Free energy of the spin-½ XXZ model on the quartz net with two types of bond at T = 12

The infinite quartz net has sites A, B and C in each cell (x,y,z). With a bare letter meaning cell 0, the bonds of type 1 are the translates of A–B, A–B(−1,0,0), A–C(−1,0,−1) and A–C(0,−1,−1); those of type 2 are the translates of B–C and B–C(0,−1,0). Each site has Pauli matrices X, Y, Z, and H is the sum of XᵢXⱼ + YᵢYⱼ + 4 ZᵢZⱼ over bonds of type 1 and (1/2) XᵢXⱼ + (1/2) YᵢYⱼ + 2 ZᵢZⱼ over bonds of type 2. Bound f = −T ln tr e^(−H/T) per site.

Bounds are rounded outwards (lower ones down, upper ones up). Gaps and their scale Δ come from the printed numbers, and Δ is rounded up.

Cover the lattice with copies of a tile of N sites. The product of their Gibbs states gives Nf ≤ −T ln tr e^(−H_tile/T) + ⟨cut bonds⟩ (Gibbs–Bogoliubov).

The tile 1 = C(0,−1,−1), 2 = A, 3 = B has these levels, with Sᶻ = ΣZᵢ/2.
Sᶻ = ±1/2: on ↑↑↓, ↑↓↑, ↓↑↑, [0, 2, 0; 2, −8, 2; 0, 2, 0] gives −4 − 2√6, 0, −4 + 2√6
Sᶻ = ±3/2: 8
The trace is 2e^(0.7416) + 2 + 2e^(−0.075) + 2e^(−2/3) ≈ 9.081, and the cut bonds average zero, so f ≤ −8.8247.

These are the bounds from the tiles found to keep the most squared coupling, with times that leave out that search.
N | bonds kept | f ≤ | time
3 | 2 of 6 | −8.8247 | <0.01 s
6 | 5 of 12 | −8.9482 | <0.01 s
9 | 8 of 18 | −8.9878 | 0.02 s
12 | 12 of 24 | −9.0713 | 0.9 s

Now order the sites by z, then y, then x, then letter. Give each a shield, a few earlier sites, and let h be its bonds to earlier sites. By strong subadditivity, f is at least the mean over sites of ⟨h⟩ − T[S(site and shield) − S(shield)]. Each term alone is at least −T ln λmax(R), where R is e^(−h/T) traced over the site.
A has the earlier neighbours B(−1,0,0), C(−1,0,−1), C(0,−1,−1), and R has eigenvalues 2.132 (×4), 2.240 (×2), 3.1627 (×2). Its shield then grows by C(0,−1,0), C(0,0,−1).
B has the earlier neighbours A, C(0,−1,0), and R has eigenvalues 2.033, 2.067, 2.2805 (×2). Its shield then grows by C(0,0,−1), C(1,−1,−1), C(1,−1,0).
C has the earlier neighbour B, and R = 2.0319. Its shield then grows by C(1,−1,0), C(−1,1,−1), C(0,1,−1), C(0,0,−1).
So −4 ln(3.1627 × 2.2805 × 2.0319) gives f ≥ −10.74. The Markov entropy decomposition instead minimizes that mean over density matrices that agree wherever their images under H's symmetries overlap, with shields grown to k sites. Its gap to the best tiling's f ≤ −9.0713 is given relative to Δ = 1.30, the most that the best lower bound lets f lie below −T ln 2.
k | unknown averages | f ≥ | gap/Δ | time
1 | 23 | −10.2836 | 93% | 0.1 s
2 | 25 | −10.0020 | 72% | 0.1 s
3 | 57 | −9.9858 | 70% | 0.2 s
4 | 201 | −9.7573 | 53% | 0.5 s
5 | 789 | −9.6106 | 41% | 3 s

These are some uncertified averages in the density matrices that attain those bounds, with a dash where none of them holds the sites.
average | k = 1 | k = 2 | k = 5
⟨XX⟩ on A, B | −0.068 | −0.090 | −0.083
⟨ZZ⟩ on A, B | −0.579 | −0.485 | −0.415
⟨XX⟩ on B, C | −0.045 | −0.025 | −0.036
⟨ZZ⟩ on B, C | −0.319 | −0.423 | −0.240
⟨ZZ⟩ on B(−1,0,0), C(−1,0,−1) | 0.965 | 0.666 | 0.264
⟨ZZ⟩ on B(−1,0,0), C(0,−1,−1) | 0.965 | 0.666 | 0.340
⟨ZZ⟩ on C(−1,0,−1), C(0,−1,−1) | 0.965 | 0.422 | 0.197
⟨ZZ⟩ on A, C(0,−1,0) | 0.545 | 0.860 | 0.187
⟨ZZ⟩ on B, C(1,−1,0) | – | −0.995 | −0.220

With translations as the only lattice symmetry, k = 4 gives −9.7748. For comparison, the high-temperature series −T ln 2 − (27/2)T⁻¹ − (17/3)T⁻² + (1067/16)T⁻³ is no bound. It is set beside the bounds on f here.
T | k = 4 ≥ | tiles ≤ | series
48 | −33.570 | −33.459 | −33.554
24 | −17.277 | −17.014 | −17.203
12 | −9.758 | −9.071 | −9.444
6 | −7.212 | −5.588 | −6.258
3 | −6.892 | −4.473 | −4.739